A three-state model of the dipole moment μ_z of ketene, bounded by hand

Ketene, H₂CCO, is planar (yz), with C–C′–O in that order along the twofold axis z. It has C–H = 1.09 Å, C–C′ = 1.32 Å, C′–O = 1.16 Å and ∠HCC′ = 120°. Take the Coulomb Hamiltonian Ĥ of 8 electrons (14 more are frozen) in 8 orbitals: 1b₂² 1b₁² 2b₂² 2b₁² of Hartree–Fock (RHF) in cc-pVDZ, and the lowest 4 of the 6 virtual combinations closest to the STO-3G space. A is the dipole moment μ_z, Σqz over all charges q, about the centre of nuclear charge (in D).

Keep only the RHF determinant Φ and the normalized parts 2b₁² → 3b₁² of ĤΦ and 2b₁ → 3b₁ of AΦ. In that order, rounding defines a finite model. With rows separated by semicolons, the energy above Φ's, in 0.01 Eh, is
H = [0, 11, 0; 11, 80, −9; 0, −9, 47],
and A = −1.599 + 0.1B, with
B = [0, 0, 51; 0, −32, 51; 51, 51, −16].
Enclose ⟨B⟩ in the lowest eigenvector ψ of H, whose eigenvalue is E₀. Bounds are rounded outwards.

The bounds on s² and 2sΔ, and the second proof's energy U, are rounded up before they are used. Widths and the percentage come from the printed numbers.

Without its first row and column, H has Gershgorin discs that start at 80 − 9 = 71 and 47 − 9 = 38. By interlacing, its second eigenvalue is at least β = 38. The discs of B give −118 ≤ B ≤ 86. A trial vector with mean energy U and variance σ² is within an angle of ψ whose sine s obeys s² ≤ σ²/(σ² + (β − U)²). If B has mean b and variance Δ² in it, splitting ψ along and across it gives b − 2sΔ − s²(b + 118) ≤ ⟨B⟩ ≤ b + 2sΔ + s²(86 − b).

Φ itself has U = b = 0, σ² = 11² = 121 and Δ² = 51² = 2601. So s² ≤ 121/(121 + 38²) ≈ 0.0774, 2sΔ ≤ 28.4, and ⟨B⟩ lies in [−38, 36].

First-order perturbation theory gives (1, −11/80, 0/47), and 20 times that rounds to v = (20, −3, 0). Then v·v = 409, Hv = (−33, −20, 27) and Bv = (0, 96, 867), so U = −600/409 ≈ −1.46699, σ² = 2218/409 − U² ≈ 3.2709, b = −288/409 ≈ −0.704 and Δ² = 760905/409 − b² ≈ 1860. So s² ≤ 3.2709/(3.2709 + 39.467²) ≈ 0.00210, 2sΔ ≤ 3.96, and ⟨B⟩ lies in [−5.0, 3.5].

Correcting each entry but the first by its residual over H_ii − U gives (20, −3 + 24.4/81.5, −27/48.5), and 5 times that rounds to v = (100, −14, −3). Then v·v = 10205, Hv = (−154, 7, −15) and Bv = (−153, 295, 4434), so U = −15453/10205 ≈ −1.5142577, σ² = 23990/10205 − U² ≈ 0.057832, b = −32732/10205 ≈ −3.207 and Δ² = 19770790/10205 − b² ≈ 1927. So s² ≤ 0.057832/(0.057832 + 39.514²) ≈ 3.71×10⁻⁵, 2sΔ ≤ 0.535, and ⟨B⟩ lies in [−3.8, −2.6].

Correcting each entry but the first by its residual over H_ii − U gives (100, −14 + 14.2/81.5, −3 + 19.5/48.5), and 5 times that rounds to v = (500, −69, −13). Then v·v = 254930, Hv = (−759, 97, 10) and Bv = (−663, 1545, 22189), so U = −386323/254930 ≈ −1.515408151, σ² = 585590/254930 − U² ≈ 0.00060007, b = −726562/254930 ≈ −2.850 and Δ² = 495178315/254930 − b² ≈ 1934. So s² ≤ 0.00060007/(0.00060007 + 39.515²) ≈ 3.85×10⁻⁷, 2sΔ ≤ 0.0546, and ⟨B⟩ lies in [−2.91, −2.79].

A second proof needs no gap. If H + λB − L is positive, its mean in ψ gives λ⟨B⟩ ≥ L − E₀ ≥ L − U, with U = −1.5154 from the last v. Each L is just under the lowest eigenvalue of H + λB, found numerically, at the best of 12 round λ of each sign. For λ = 0.001 and L = −1.51828 that matrix is [1.51828, 11, 0.051; 11, 81.48628, −8.949; 0.051, −8.949, 48.50228]. Eliminating from the last row up, exactly but shown rounded, leaves [1.518226, 11.00941; 11.00941, 79.835129], and finally 1.518226 − 11.00941²/79.835129 ≈ 9×10⁻⁶. All pivots are positive, so ⟨B⟩ ≥ (−1.51828 + 1.5154)/0.001 = −2.88.

For λ = −0.001 and L = −1.51266 that matrix is [1.51266, 11, −0.051; 11, 81.54466, −9.051; −0.051, −9.051, 48.52866]. Eliminating from the last row up, exactly but shown rounded, leaves [1.512606, 10.990488; 10.990488, 79.856573], and finally 1.512606 − 10.990488²/79.856573 ≈ 9×10⁻⁶. All pivots are positive, so ⟨B⟩ ≤ (−1.51266 + 1.5154)/(−0.001) = −2.74.

The first proof's best interval is 1.2 times narrower than the second's. Together they put ⟨B⟩ in [−2.88, −2.79], and this model's ⟨A⟩ in [−1.887, −1.878] D. Diagonalization (uncertified) gives E₀ = −1.51542, a second eigenvalue of 44.9 against β = 38, and ⟨B⟩ = −2.810, of whose size the width is 3.2%. With all ¹A₁ states of these orbitals, ⟨A⟩ would be −1.30; the bounds cover neither the truncation nor the rounding.